Casimir inequalities for a spin-½ Heisenberg branched chain with five sites and one pendant spin per cell

Each cell n ∈ ℤ has spins aₙ, bₙ, cₙ, dₙ and fₙ of length ½ (ħ = 1), and

H = Σₙ [aₙ·bₙ + aₙ·cₙ + cₙ·aₙ₊₁ + bₙ·dₙ + dₙ·fₙ].

Bound the ground-state energy per cell, e, in exact rationals by adding angular momenta.

Bounds and percentage ranges are rounded outwards (lower ends down, upper ends up), but a fraction's decimal after ≈ is rounded to the nearest. The gap and percentages come from the printed bounds.

Averaged over n, let x = ⟨aₙ·bₙ⟩, y = ⟨aₙ·cₙ + cₙ·aₙ₊₁⟩/2, z = ⟨bₙ·dₙ⟩ and u = ⟨dₙ·fₙ⟩, so that e = x + 2y + z + u. A block here is two groups of spins, with one coupling inside each and one between them. The pairs in a group of total length A add up to [A(A + 1) − Σs(s + 1)]/2, and groups of lengths A ≥ B have a scalar product in [−B(A + 1), AB]. A block's lowest level, averaged over its images under the lattice's symmetries, is a linear inequality on the means, and a linear program combines these.

Single bonds give x ≥ −3/4, y ≥ −3/4, z ≥ −3/4 and u ≥ −3/4, so e ≥ −3/4 − 3/2 − 3/4 − 3/4 = −15/4 = −3.75.

Blocks of three spins:
- a₁·(b₁ + c₁) ≥ −½×(1 + 1), so x + y ≥ −1 (the last optimum had −3/2).
- c₁·(a₁ + a₂) ≥ −½×(1 + 1), so y ≥ −1/2 (was −3/4).
- d₁·(b₁ + f₁) ≥ −½×(1 + 1), so z + u ≥ −1 (was −3/2).
Then e = (x + y) + y + (z + u) ≥ −1 − 1/2 − 1 = −5/2 = −2.5. An optimal point is x = −1/2, y = −1/2, z = −1/2, u = −1/2.

Blocks of four spins:
- a₂·(c₁ + b₂ + c₂) ≥ −½×(3/2 + 1), so x + 2y ≥ −5/4 (was −3/2).
Then e = (x + 2y) + (z + u) ≥ −5/4 − 1 = −9/4 = −2.25. An optimal point is x = −1/4, y = −1/2, z = −3/4, u = −1/4. Such blocks of five or six gain nothing in x, y, z and u alone.

All two-group blocks of up to six among seven consecutive spins (ordered a₁, b₁, c₁, d₁, f₁, a₂, …), with 25 unknowns, stay at −9/4.

From above, take products of blocks in which two groups at full length are coupled to their least total spin. The projection theorem gives the moments, and a bond between blocks has their product. Periods of 1 and 2 cells were searched.
- Single spins, repeated every cell: point a₁, d₁ up and b₁, c₁, f₁ down. Then x = −1/4, y = −1/4, z = −1/4 and u = −1/4, so e ≤ −5/4 = −1.25.
- Pairs, repeated every cell: couple d₁ with f₁ to a singlet, so that ⟨d₁·f₁⟩ = −3/4; point a₁ up and b₁, c₁ down. Then x = −1/4, y = −1/4, z = 0 and u = −3/4, so e ≤ −3/2 = −1.5.
- Up to five spins, repeated every cell: couple b₁ + c₁ (spin 1) with a₁ to total spin ½, pointing up, so that, for example, ⟨a₁·b₁⟩ = −1/2, ⟨bᶻ₁⟩ = 1/3 and ⟨aᶻ₁⟩ = −1/6; couple d₁ with f₁ to a singlet, so that ⟨d₁·f₁⟩ = −3/4. Then x = −1/2, y = (−1/2 − 1/18)/2 = −5/18, z = 0 and u = −3/4, so e ≤ −65/36 ≈ −1.8056.

Numerically, locally translation-invariant density matrices on 11 spins certify e ≥ −2.140 (0.6 s for the best cluster tried), and a matrix-product state of bond dimension 32 certifies e ≤ −2.122 (0.5 s). The gap between the rational bounds −9/4 and −65/36 is 0.444, about 21% of |e| ≈ 2.122. By the numerical bounds, the rational lower bound's own error is 24 to 29% of that gap.

The matrix-product state has x = −0.395, y = −0.381, z = −0.368 and u = −0.598 (uncertified). Its excess over −9/4 is the sum of each inequality's slack times its multiplier:

inequality | slack | multiplier | product
x + 2y ≥ −5/4 | 0.093 | 1 | 0.093
z + u ≥ −1 | 0.034 | 1 | 0.034

These products, from the rounded means, add up to 0.127.

With coupling J on the u bonds, e = x + 2y + z + Ju. The inequalities above give:

J | optimal x, y, z, u | e ≥
0 to 1 | −1/4, −1/2, −3/4, −1/4 | −2 − (1/4)J
1 to 4 | −3/4, −1/4, −1/4, −3/4 | −3/2 − (3/4)J